Stretching zero-point energy of ClNS

Consider the 2 bonds of ClNS, leaving out all other motion: 1 is N–Cl (1.828 Å, a = 1.84 Å⁻¹); 2 is N–S (1.540 Å, a = 2.01 Å⁻¹). With Δrᵢ a bond's extension and aᵢ its Morse parameter, let xᵢ = aᵢΔrᵢ ∈ ℝ, pᵢ = −i∂/∂xᵢ and yᵢ = 1 − exp(−xᵢ). Wilson's kinetic matrix and B3LYP/def2-TZVPP force constants, rounded and without couplings under 0.4%, give symmetric matrices g and f. In cm⁻¹, H = p·gp + y·fy, with

p·gp = 5.71p₁² + 6.99p₂² − 4.1p₁p₂,
y·fy = 9040y₁² + 44800y₂² + 15000y₁y₂.

Bound its lowest eigenvalue E. All claims are about this model, not about experiment.

Bounds, including any figure marked "at least" or "at most", are rounded outwards (lower ones down, upper ones up); within lower bounds, ε and d·η/2 are rounded up, and the bonds' energies down. The percentages below come from the printed numbers.

Uncoupled, each bond would be a Morse oscillator with energy √(gᵢᵢfᵢᵢ) − gᵢᵢ/4, in all 225.769 + 557.852 = 783.621. Since |2gᵢⱼpᵢpⱼ| ≤ ε(gᵢᵢpᵢ² + gⱼⱼpⱼ²) for ε = |gᵢⱼ|/√(gᵢᵢgⱼⱼ), and likewise for f, paying for the cross terms leaves the shares (0.675, 0.675) of the gᵢᵢ and (0.627, 0.627) of the fᵢᵢ. So E ≥ 146.84 + 362.87 = 509.71, and with one quantum in bond 1 the next level is at least 797.61.

Completing a square with any vector field F(x) gives p·gp ≥ div F − F·g⁻¹F. Take F = N(y − η) for a matrix N with diagonal d, so that div F = Σdᵢ(1 − yᵢ), and put η = f⁻¹d/2. What remains is a quadratic form, and

E ≥ tr N − d·η/2 whenever f − Nᵀg⁻¹N ⪰ 0.

For N = diag(204.2, 514.6) that matrix has the pivots 878, 3.82, and E ≥ 718.8 − 1.93. The choice N = √(gf) makes the matrix vanish. Its trace is half the sum of the harmonic frequencies 413.6, 1079.4, which before their rounding is at least 746.46. It has d = (198.05, 548.41) and η = (0.00682, 0.00498), whose unrounded values give d·η/2 ≤ 2.05. A rounded version that passes the test exactly is N = [198.05, −65.66; 45.4, 548.41], which gives 744.41.

From above, take the product of exp(−bᵢ(1 − mᵢ)xᵢ + bᵢyᵢ), with b = (39.79, 80.06) and means ⟨y⟩ = m = (0.00858, 0.00481). Its energy is 391.09 (kinetic) + 391.07 (variances) + 2.32 (m·fm). Ritz's method multiplies it by polynomials in y. Each distance below is to the best opposite bound, 744.521 or 744.580, relative to the anharmonic correction 2.05.

method | bound | distance | time
N diagonal | ≥ 716.87 | 1350% | 20 ms
N full (4 entries) | ≥ 744.41 | 8.3% | <1 ms
degree 0 (1 function) | ≤ 784.5 | 1950% | 10 ms
degree 2 (6 functions) | ≤ 746.8 | 111% | 10 ms
degree 4 (15 functions) | ≤ 744.72 | 9.7% | 10 ms
degree 6 (28 functions) | ≤ 744.588 | 3.3% | 10 ms
degree 8 (45 functions) | ≤ 744.580 | 2.9% | 10 ms

Temple's inequality, with the variance 3.100 at degree 8 and the next level's bound 797.61, gives E ≥ 744.521. That beats the full N. So 744.521 ≤ E ≤ 744.580 for ClNS, and the uncoupled value is too high by at least 39.

Relative to the diagonal, bonds 1 and 2 are coupled by −0.324 in g and 0.373 in f, and their y's have correlation −0.315 in the Ritz state. Ignoring it costs at most 28 from below (N diagonal) and at most 40 from above (a product).

Gaps and ratios use the printed bounds unless stated. Intermediate decimals and uncertified values are each rounded from full precision. The final lower bound is from Temple's inequality. The rounded N that is printed proves less.